The ³M terms of g⁴ with Coulomb repulsion in a trap: a test of Hund's first rule by pair counting

Four electrons occupy the 18 states of one l = 4 shell, without spin–orbit coupling. With n_λ the number of pairs of orbital angular momentum λ,
H = 100 n₀ + 37 n₁ + 25 n₂ − 2 n₃ − 5 n₄ − 21 n₅ − 14 n₆ − 21 n₇ + 26 n₈,
scaled and rounded from Coulomb repulsion between nodeless oscillator orbitals, less its monopole part. Bound E, the lowest of the four ³M terms, and compare it with the term that Hund's rules pick.

Bounds are rounded outwards (lower ones down, upper ones up), and the distance to Hund's term up. Gaps and percentages come from the printed numbers.

Hund's term ⁵N occurs once and contains the determinant with m = 4, 3, 2, 1 up. That has n₃ = 50/99, n₅ ≈ 1.68 and n₇ ≈ 3.81, so, from the unrounded numbers, E(⁵N) ≈ −116.404.

Minimizing ⟨H⟩ over mean n_λ ≥ 0, under conditions that every state obeys, bounds E from below. Of the 6 pairs, spin 1 makes Y = n₁ + n₃ + n₅ + n₇ = S(S + 1)/2 + 3·4·2/8 = 4 triplets. L = 9 fixes X = 2 n₁ + 6 n₂ + 12 n₃ + 20 n₄ + 30 n₅ + 42 n₆ + 56 n₇ + 72 n₈ at 90 + 4·2·20 = 250. So E ≥ −112.0, at n₅ = 29/13, n₆ = 2 and n₇ = 23/13. The squares of the charge and spin multipoles of rank k ≤ 8 can't be negative: G_k = 4 + 2 Σ R_k n_λ ≥ 0 and G′_k = 12 + 2 (Σ_(λ odd) − 3 Σ_(λ even)) R_k n_λ ≥ 0, with the 6j symbol R_k = 9(−1)^λ{4 4 λ; 4 4 k}. With v particles unpaired (the seniority), the quasi-spin Casimir gives n₀ = (4 − v)(16 − v)/36. Only v = 4 occurs here, so n₀ = 0.

Each step imposes the violated condition that raises the bound most. Bounds come from the unrounded minima.
1. G₂ = 4 + (1540 n₀ + 1309 n₁ + 883 n₂ + 334 n₃ − 230 n₄ − 665 n₅ − 791 n₆ − 392 n₇ + 784 n₈)/770 is −0.882 there. Imposing G₂ ≥ 0 gives E ≥ −104.3, at n₄ ≈ 0.857, n₅ ≈ 1.51, n₆ ≈ 1.14 and n₇ ≈ 2.49.
Now all 16 hold. The linear program's multipliers give a certificate, in which no term after the first is negative in this sector. Using Σ n_λ = 6,
H = −9177/88 + (165/2) n₀ + (709/22) n₁ + (345/22) n₂ + (11/2) n₃ + (565/22) n₈ + (35/4) G₂ − (217/22) (Y − 4) − (21/176) (X − 250) ≥ −9177/88.

The best ³M vector in 11 determinants, with n_λ ≈ 0, 0.002, 0.22, 0.25, 0.75, 0.89, 1.00, 2.86, 0.02, gives E ≤ −90.7. Its excess of 13.6 over −104.3 comes from the certificate's terms (multiplier times value in the unrounded state), led by (35/4)·0.916 for G₂ (59%), (345/22)·0.223 for n₂ (26%), (11/2)·0.250 for n₃ (10%) and (565/22)·0.0240 for n₈ (5%). The linear program (2 ms) leaves a gap of 53% of 25.8, that vector's distance to ⁵N. For O cubic in the fermion operators, O†O + OO† ≥ 0 has no three-body part. These T1 and T2 conditions (0.1 s) raise the bound to −97.9 (gap 28%).
So 18.5 ≤ E − E(⁵N) ≤ 25.8, with the lower bound from the run with T1 and T2, whose own certificate isn't printed. The ³M terms obey Hund's first rule, as the sum rules already show.

Lower and upper bounds on the lowest term of each of these types, measured from ⁵N:
term | how many | linear program | + T1, T2 | at most
³H | 7 | 19.2 | 30.1 | 46.2
³I | 5 | 17.8 | 27.8 | 44.1
³K | 6 | 16.1 | 25.1 | 42.7
³L | 4 | 14.2 | 22.0 | 33.7
³M | 4 | 12.1 | 18.5 | 25.8
³N | 2 | 9.7 | 15.0 | 52.6
³O | 2 | 7.1 | 20.9 | 35.6
³Q | 1 | 22.0 | 41.7 | 56.6
³R | 1 | 49.7 | 66.0 | 73.9